Weighted clusters for the transverse-field Ising ferromagnet on the stacked square-octagon lattice, J = (−1, −1, −1), h = 3.5

Spins 1/2 with Pauli matrices X, Y, Z sit on the infinite stacked square-octagon lattice (identical layers directly above each other). Its 3D cell has four sites (A1 to A4), and A4(0,−1,0) is A4 shifted by (0,−1,0) cells. Each cell's ten bonds form three symmetry classes:
class 1, J₁ = −1: A1–A2, A1–A3, A2–A4, A3–A4 (in a layer, making squares)
class 2, J₂ = −1: A1–A4(0,−1,0), A2–A3(1,0,0) (in a layer, making dimers)
class 3, J₃ = −1: A1–A1(0,0,1), A2–A2(0,0,1), A3–A3(0,0,1), A4–A4(0,0,1) (between layers, making chains)
H = Σ J ZᵢZⱼ − h Σ Xᵢ counts each bond once, with h = 3.5. Bound the ground-state energy per site, e.

Bounds are rounded outwards (lower ones down, upper ones up). Gaps and percentages come from the printed numbers.

Let z₁, z₂, z₃ be the means of ⟨ZZ⟩ over each class and x that of ⟨X⟩ over the sites. Then e = −z₁ − 0.5 z₂ − z₃ − 3.5 x. A site's X term anticommutes with its half of its bonds, of norm 2.5. Their squares add, so e ≥ −√(3.5² + 2.5²) ≥ −4.3012.

Any state bounds e from above. These repeat a unit along the given cell vectors, perhaps with commuting or disjoint gates on top, so that interval arithmetic can evaluate them on the infinite lattice.
optimized unit | repeated by | e ≤
four unentangled spins | (1,0,0) (0,1,0) (0,0,1) | −3.725 + 10⁻⁶
four spins with 10 commuting gates exp(−iθSᶻSᶻ), one a bond, in local axes | (1,0,0) (0,1,0) (0,0,1) | −3.7634
one 16-site cluster | (1,0,0) (0,1,0) (0,0,4) | −3.7523
one 16-site cluster joined by four 4-site gates | (1,0,0) (0,1,2) (0,1,−2) | −3.7668

For Anderson's cluster bound, spread one cell's total couplings, −4 for z₁, −2 for z₂, −4 for z₃ and −14 for x, over the matching terms in a cluster, to make an operator W. Averaged over its symmetry copies, ⟨W⟩ = 4e in the ground state, so e ≥ λ/4 for its lowest eigenvalue λ. The weights can be tuned, and other terms added with weights that cancel over equivalent places, since neither changes that average. These are five of 36 clusters tried with tuned weights, each the best trade-off of bound and simplicity in its size range, except IV, picked as a weaker contrast:
I, A1 with its five neighbours: A1, A4(0,−1,0), A2, A3, A1(0,0,1), A1(0,0,−1)
II, A1 with its five neighbours and two further sites: A1, A4(0,−1,0), A2, A3, A1(0,0,1), A1(0,0,−1), A4(0,−1,1), A4(0,−1,−1)
III, a class-2 bond with its eight neighbours: A1, A4(0,−1,0), A1(0,0,1), A1(0,0,−1), A4(0,−1,1), A4(0,−1,−1), A2, A3, A2(0,−1,0), A3(0,−1,0)
IV, a class-3 bond with six of its eight neighbours and two further sites: A1, A1(0,0,1), A4(0,−1,0), A4(0,−1,1), A2, A3, A2(0,0,1), A3(0,0,1), A4, A4(0,0,1)
V, a class-2 bond with its eight neighbours and four further sites: A1, A4(0,−1,0), A1(0,0,1), A1(0,0,−1), A4(0,−1,1), A4(0,−1,−1), A2, A3, A2(0,−1,0), A3(0,−1,0), A1(0,0,2), A1(0,0,−2), A4(0,−1,2), A4(0,−1,−2)

The table has certified lower bounds on e, with the number of free weights in brackets. The gap is from a row's best bound to the best trial state's energy, relative to that energy's magnitude, 3.7668.
cluster | sites | bonds by class | equal weights | tuned weights | added pair terms | added three-site terms | gap | seconds
I | 6 | 2+1+2 | −4.0917 | −3.8777 (3) | none free | none free | 2.9% | 0.3
II | 8 | 2+3+4 | −4.0236 | −3.8556 (6) | −3.8471 (16) | −3.8470 (61) | 2.1% | 1
III | 10 | 4+3+4 | −4.0002 | −3.8329 (3) | −3.8309 (5) | −3.8307 (12) | 1.7% | 1
IV | 10 | 8+2+5 | −3.8961 | −3.8548 (7) | −3.8491 (24) | −3.8490 (111) | 2.2% | 6
V | 14 | 4+5+8 | −3.9800 | −3.8182 (6) | −3.8099 (21) | not run | 1.1% | 19
On V, tuned weights close 76% of the gap from −3.9800 and added pair terms 3.9%.

Number the sites of III from 1 to 10. Each row's terms share its weight evenly.
for | terms | equal weight | mean in a ground state of that W | tuned weight
z₁ | 1–7, 1–8, 2–9, 2–10 | −4 | 0.438 | −4
z₂ | 1–2 | −2/3 | 0.563 | −1.8
z₂ | 3–5, 4–6 | −4/3 | 0.410 | −0.2
z₃ | 1–3, 1–4, 2–5, 2–6 | −4 | 0.514 | −4
x | 1, 2 | −2.8 | 0.618 | −9.5
x | 3, 4, 5, 6 | −5.6 | 0.814 | −2.4
x | 7, 8, 9, 10 | −5.6 | 0.890 | −2.1
Equal weights let x be 0.618 on site 1 but 0.890 on the equivalent site 7. Tuning gives these two terms the weights −4.8 and −0.53, and both means become 0.811 in a mixture of the tuned W's lowest states. With these rounded weights, interval Cholesky factorization proves W ≥ −15.3320, so e ≥ −3.8330. The table's −3.8329 comes from a separate certificate, with the weights tuned to seven decimals.

That optimum still tells apart operators that the lattice makes equivalent. Added terms equalize the set below, the best of up to four tried, using one of the two further free weights.
added terms | mean beforehand | weight
Y₁Y₂ | −0.117 | −0.4
Y₃Y₅, Y₄Y₆ | −0.082 | 0.4
The seven earlier weights are now −4, −2.4, 0.4, −4, −10.1, −1.8, −2.1. With this rounding, W ≥ −15.3240, so e ≥ −3.8310, a gain of 0.002. The table's −3.8309 comes from a separate certificate, with all five free weights tuned to seven decimals.

The best lower bound is the table's entry for V with added pair terms, whose certificate isn't printed. So −3.8099 ≤ e ≤ −3.7668, which is 0.0418 to 0.0849 below the unentangled state's −3.725. Quantum Monte Carlo on 768 sites at temperature 1/10 gives an uncertified −3.7687 ± 0.0012, 96% of the way from the lower bound to the upper.
uncertified mean | optimum of cluster V | best trial state | difference × coefficient in e
z₁ | 0.4001 | 0.4562 | −0.0561
z₂ | 0.3764 | 0.4536 | −0.0386
z₃ | 0.3896 | 0.4557 | −0.0661
x | 0.8092 | 0.7509 | 0.2041
The last column adds up to 0.0433, which differs from cluster V's gap of 0.0431 owing to rounding.

Retuning cluster III, without added terms, at other values of h gives these bounds, beside its uncertified means:
h | e ≥ | z₁ | z₂ | z₃ | x
0.5 | −2.5251 | 0.99 | 0.99 | 0.99 | 0.10
1.5 | −2.7273 | 0.91 | 0.91 | 0.91 | 0.31
2.5 | −3.1474 | 0.72 | 0.71 | 0.72 | 0.54
4.5 | −4.7110 | 0.23 | 0.19 | 0.23 | 0.92
5.5 | −5.6553 | 0.16 | 0.13 | 0.16 | 0.96
7.5 | −7.6026 | 0.10 | 0.08 | 0.10 | 0.98
Used as a trial state at another h, the original ground state has energy e + (−x)(h − 3.5), which can't be below that row's bound. Since e ≤ −3.7668, h = 4.5 gives x ≤ (−4.7110 + 3.7668)/(−1) ≤ 0.945 and h = 2.5 gives x ≥ (−3.1474 + 3.7668)/1 ≥ 0.619.